Intermediate Hamiltonians for a Green–Sellin–Zachor potential

In the continuum in three dimensions, H = −½∇² + V(r) in atomic units, with V(r) = −(1 + 12/(1 + 1.5(e^(2r) − 1)))/r. Bound the lowest level E with ℓ = 0 and with ℓ = 1, by splitting off a solvable Coulomb Hamiltonian H₀ and projecting the rest on N functions. Errors, in brackets, are relative to the binding energy.

Bounds are rounded outwards (lower ones down, upper ones up), and the Sturmians' κ and Z in the safe direction. Errors come from the printed numbers.

Write H = H₀ + W with W > 0. By Cauchy–Schwarz, W ≥ Σ|i⟩(B⁻¹)ᵢⱼ⟨j| for any N functions, where Bᵢⱼ = ⟨i|1/W|j⟩. Bazley takes H₀'s lowest eigenstates, so the levels are bounded below by those of an N×N matrix, but capped at the first level of H₀ that is left out. Ritz's upper bound uses ⟨i|W|j⟩ in place of B⁻¹. Integrals and eigenvalues are enclosed in interval arithmetic, and errors are measured from the middle of a validated node count's interval. The tables give that matrix's lowest eigenvalue, the cap, and the resulting bounds.

For ℓ = 0, −55.154352 < E < −55.154351, and the next level is between −3.4172 and −3.4171. The base potential −13/r leaves W = 12(1 − 2/(3e^(2r) − 1))/r. H₀'s levels begin −84.5, −169/8 and −169/18, and its first two reduced radial functions are r e^(−13r) and (1 − 13r/2)r e^(−13r/2). In the first, ⟨1/W⟩ ≈ 0.0343519, whose inverse 29.1105 replaces ⟨W⟩ ≈ 29.4505. For N = 2, with normalized functions, B ≈ [[0.0343519, −0.00254919], [−0.00254919, 0.0556610]] and B⁻¹ ≈ [[29.2097, 1.33776], [1.33776, 18.0272]].
N | matrix's lowest | cap | lower | Ritz | lower, next level
1 | −55.390 | −169/8 | −55.39 (0.43%) | −55.04 (0.21%) | −21.2 (520%)
2 | −55.325 | −169/18 | −55.33 (0.32%) | −55.105 (0.089%) | −9.39 (175%)
3 | −55.311 | −169/32 | −55.32 (0.30%) | −55.113 (0.075%) | −5.29 (55%)
4 | −55.305 | −3.38 | −55.31 (0.28%) | −55.117 (0.068%) | −3.464 (1.4%)
6 | −55.301 | −169/98 | −55.31 (0.28%) | −55.119 (0.064%) | −3.464 (1.4%)

Bound Coulomb states are not complete, but the Sturmians Sₙ, which are r e^(−κr) times Laguerre polynomials orthonormal in the weight 1/r, are. With a base −Z/r, they make H₀ + ½κ² diagonal, with entries κ(n + 1) − Z for n = 0, 1, …. Projecting W on Sₙ/r then proves E ≥ −½κ² if that diagonal plus B⁻¹ is positive, and no omitted entry is negative. Any Z ≥ 13 keeps W positive, and Z is taken about as large as the omitted entries allow. The Ritz column uses its own κ, at which −½κ² is its result. For N = 1, κ = 10.516 and Z = 21 give the entries −10.484 and 0.032, and B⁻¹ ≈ 10.484041 lifts the first to 0.000041. For N = 2, κ = 10.50352 and Z = 31 give the entries −20.49648, −9.99296 and 0.51056. Then B ≈ [[0.04858424, 0.003348152], [0.003348152, 0.04528429]], and the sum [[0.1917384, −1.529610], [−1.529610, 12.20285]] has determinant 0.000048.
N | κ | Z | lower | Sturmian Ritz | time
1 | 10.516 | 21 | −55.30 (0.26%) | −52.5 (4.8%) | 80 ms
2 | 10.50352 | 31 | −55.1620 (0.014%) | −55.00 (0.28%) | 0.2 s
3 | 10.502816 | 42 | −55.15458 (0.00041%) | −55.1456 (0.016%) | 0.4 s
From below, one Sturmian beats the best result with six bound states.

For ℓ = 1, −2.0408 < E < −2.0407, and the next level is between −0.1225 and −0.1224. With the base −13/r, H₀'s levels begin −169/8, −169/18 and −169/32, and its first two reduced radial functions are r²e^(−13r/2) and (1 − 13r/6)r²e^(−13r/3). In the first, ⟨1/W⟩ ≈ 0.0507544, whose inverse 19.7027 replaces ⟨W⟩ ≈ 20.5503. For N = 2, with normalized functions, B ≈ [[0.0507544, −0.00887756], [−0.00887756, 0.0901833]] and B⁻¹ ≈ [[20.0479, 1.97350], [1.97350, 11.2828]].
N | matrix's lowest | cap | lower | Ritz | lower, next level
1 | −1.422 | −169/18 | −9.39 (360%) | −0.57 (72%) | −9.39 (7570%)
2 | −2.0617 | −169/32 | −5.29 (159%) | −2.006 (1.7%) | −5.29 (4220%)
3 | −2.0621 | −3.38 | −3.38 (66%) | −2.006 (1.7%) | −3.38 (2660%)
4 | −2.0624 | −169/72 | −2.35 (15%) | −2.010 (1.5%) | −2.35 (1820%)
6 | −2.0624 | −169/128 | −2.063 (1.1%) | −2.014 (1.3%) | −1.33 (986%)
The cap sets the lower bound on E at N = 1, 2, 3 and 4.

With Sturmians, the entries are κ(n + 2) − Z. For N = 1, κ = 4.34 and Z = 13 give the entries −4.32 and 0.02, and B⁻¹ ≈ 7.13843 lifts the first to 2.8. For N = 2, κ = 3.25 and Z = 13 give the entries −6.5, −3.25 and 0. Then B ≈ [[0.1211974, 0.02758153], [0.02758153, 0.1234235]], and the sum [[2.19310, −1.94265], [−1.94265, 5.28631]] has determinant 7.8.
N | κ | Z | lower | Sturmian Ritz | time
1 | 4.34 | 13 | −9.42 (362%) | none found | 60 ms
2 | 3.25 | 13 | −5.29 (159%) | −0.21 (90%) | 0.3 s
3 | 2.6 | 13 | −3.38 (66%) | −0.70 (66%) | 0.5 s
4 | 2.17 | 13 | −2.36 (16%) | −1.49 (27%) | 0.6 s
6 | 2.035 | 16.2 | −2.071 (1.5%) | −1.91 (6.4%) | 1.1 s
From below, these Sturmians don't beat the best result with six bound states.